A one-dimensional cluster ABCD with contact forces

The real line holds one particle A of mass 1, one particle B of mass 1, one particle C of mass 9 and a fixed centre D. H = Σpᵢ²/2mᵢ + Σgᵢⱼδ(xᵢ − xⱼ) over six pairs (ħ = 1), where g(AB) = −2, g(AC) = −3, g(AD) = −2, g(BC) = −2, g(BD) = −2 and g(CD) = −2. Is ABCD stable, and where is the bottom E of its spectrum?

Decimal bounds, including those on the margin of stability, are rounded outwards (lower ones down, upper ones up). Percentages come from the printed bounds.

A pair of reduced mass μ has the cusp exp(−κ|x|), with κ = −μg: κ(AB) = 2 × 1/2 = 1, κ(AC) = 3 × 9/10 = 27/10, κ(AD) = 2 × 1 = 2, κ(BC) = 2 × 9/10 = 9/5, κ(BD) = 2 × 1 = 2 and κ(CD) = 2 × 9 = 18. So AB is bound at −½ × 1 × 2 = −1, AC is bound at −½ × 27/10 × 3 = −81/20, AD is bound at −½ × 2 × 2 = −2, BC is bound at −½ × 9/5 × 2 = −9/5, BD is bound at −½ × 2 × 2 = −2 and CD is bound at −½ × 18 × 2 = −18.

Share each particle's kinetic energy equally among its attractive pairs (three for A, three for B, three for C), which then have reduced masses μ(AB) = 3/2, μ(AC) = 27/10, μ(AD) = 3, μ(BC) = 27/10, μ(BD) = 3 and μ(CD) = 27. That gives E ≥ −Σμg²/2 = −1731/20 = −86.5500.

Barta: E is at least the least Hψ/ψ of any positive ψ. The product ψ of the six cusps cancels every δ, and decays in each gap at the rate a = Σκ of the pairs spanning it. With vᵢ = −∂ᵢ ln ψ/mᵢ, the twelve orderings up to reflection have
ordering | a | v | Hψ/ψ = −Σ½mv² | probability
ABCD | 57/10, 17/2, 22 | −57/10, −14/5, −3/2, 0 | −3029/100 | 0.1059
ABDC | 57/10, 17/2, 45/2 | −57/10, −14/5, 0, 5/2 | −4829/100 | 0.1035
ACBD | 57/10, 114/5, 22 | −57/10, −19/10, 4/5, 0 | −3281/100 | 0.0395
ACDB | 57/10, 114/5, 24/5 | −57/10, −19/10, 0, 24/5 | −4401/100 | 0.1809
ADBC | 57/10, 237/10, 45/2 | −57/10, 0, 6/5, 5/2 | −4509/100 | 0.0371
ADCB | 57/10, 237/10, 24/5 | −57/10, 0, 21/10, 24/5 | −4761/100 | 0.1740
BACD | 24/5, 17/2, 22 | −24/5, −37/10, −3/2, 0 | −2849/100 | 0.1257
BADC | 24/5, 17/2, 45/2 | −24/5, −37/10, 0, 5/2 | −4649/100 | 0.1229
BCAD | 24/5, 237/10, 22 | −24/5, −21/10, 17/10, 0 | −3281/100 | 0.0451
BDAC | 24/5, 114/5, 45/2 | −24/5, 0, 3/10, 5/2 | −3969/100 | 0.0458
CABD | 45/2, 114/5, 22 | −5/2, −3/10, 4/5, 0 | −2849/100 | 0.0100
CBAD | 45/2, 237/10, 22 | −5/2, −6/5, 17/10, 0 | −3029/100 | 0.0096
The least value, in ABDC, proves E ≥ −4829/100 = −48.2900. The probabilities go as 1/Πa, and averaging with their unrounded values gives E ≤ −40.5889.

The v need not be a gradient. Squaring ∂ᵢ + mᵢvᵢ proves E ≥ −max Σ½mv² whenever the separation speeds of two neighbours, before and after their exchange, add up to at least −2g: 4 for AB, 6 for AC, 4 for AD, 4 for BC, 4 for BD and 4 for CD. The centre D keeps v = 0. The optimum rounds to this, with v reversed and negated in mirror images.
ordering | v | Σ½mv²
ABCD | −6.37, −3.45, −1.83, 0 | 41.30975
ABDC | −5.61, −2.88, 0, 2.17 | 41.0733
ACBD | −6.17, −2.22, 0.16, 0 | 41.22505
ACDB | −5.56, −1.95, 0, 4.16 | 41.22085
ADBC | −4.87, 0, 1.12, 2.53 | 41.2897
ADCB | −4.78, 0, 2.05, 4.64 | 41.10025
BACD | −5.66, −4.58, −1.8, 0 | 41.086
BADC | −5.01, −3.74, 0, 2.2 | 41.32385
BCAD | −5.32, −2.44, 0.78, 0 | 41.2466
BDAC | −4.35, 0, 0.26, 2.65 | 41.0963
CABD | −3.01, −0.96, 0.35, 0 | 41.2925
CBAD | −2.94, −1.82, 0.87, 0 | 40.93085
In ACDB, for instance, AC has 3.61 + 2.39 = 6 with CADB, CD has 1.95 + 2.05 = 4 with ADCB and DB has 4.16 − 0.16 = 4 with ACBD. Hence E ≥ −41.32385.

For an upper bound, let the rate in a gap depend freely on the two groups that it separates: a = 5.5 for A–BCD, 4.7 for B–ACD, 22.2 for C–ABD, 23.4 for D–ABC, 8.7 for AB–CD, 23.1 for AC–BD and 23.9 for AD–BC.
ordering | probability, rounded to sum to 1 | v | Σ½mv² | contacts Σga
ABCD | 0.1002 | −5.5, −3.2, −49/30, 0 | 32.25 | −11 − 17.4 − 46.8 = −75.2
ABDC | 0.1056 | −5.5, −3.2, 0, 37/15 | 47.63 | −11 − 17.4 − 44.4 = −72.8
ACBD | 0.0377 | −5.5, −88/45, −0.3, 0 | 32.38 | −16.5 − 46.2 − 46.8 = −109.5
ACDB | 0.1879 | −5.5, −88/45, 0, 4.7 | 43.38 | −16.5 − 46.2 − 9.4 = −72.1
ADBC | 0.0384 | −5.5, 0, 1.7, 37/15 | 43.95 | −11 − 47.8 − 44.4 = −103.2
ADCB | 0.1816 | −5.5, 0, 32/15, 4.7 | 46.65 | −11 − 47.8 − 9.4 = −68.2
BACD | 0.1173 | −4.7, −4, −49/30, 0 | 31.05 | −9.4 − 26.1 − 46.8 = −82.3
BADC | 0.1236 | −4.7, −4, 0, 37/15 | 46.43 | −9.4 − 17.4 − 44.4 = −71.2
BCAD | 0.0427 | −4.7, −32/15, 0.5, 0 | 31.65 | −9.4 − 71.7 − 46.8 = −127.9
BDAC | 0.0466 | −4.7, 0, 0.9, 37/15 | 38.83 | −9.4 − 46.2 − 66.6 = −122.2
CABD | 0.0094 | −37/15, −0.9, −0.3, 0 | 27.83 | −66.6 − 46.2 − 46.8 = −159.6
CBAD | 0.0090 | −37/15, −1.7, 0.5, 0 | 28.95 | −44.4 − 47.8 − 46.8 = −139
The unrounded entries give E ≤ −40.7493, and sums of 3, 8 and 24 such functions give −40.7734, −40.8792 and −40.9446 (0.95 s).

Against E ≤ −40.9446, relative gaps are 111% for shared kinetic energy, 18% for Barta and 0.58% for the unrounded v, whose bound is −41.1840 (20 ms). Uncertified, the optimum's multipliers (and the trial state) give probability 0.201 (0.193) to ACDB, 0.201 (0.190) to ADCB and 0.129 (0.127) to BADC, the trial state's three likeliest orderings, while ⟨δ⟩ is 2.80 (2.73) for AB, 4.61 (4.54) for AC, 4.58 (4.54) for AD, 3.94 (3.89) for BC, 4.04 (4.02) for BD and 18.91 (18.96) for CD.

The same bound on the fragments gives thresholds of at least −29.0706 for B + ACD, at least −25.2339 for A + BCD, −19 for AB + CD, at least −8.8236 for D + ABC, at least −6.7600 for C + ABD, −121/20 for AC + BD and −19/5 for AD + BC. So ABCD is stable, by at least 11.8740, or about 29% of |E|.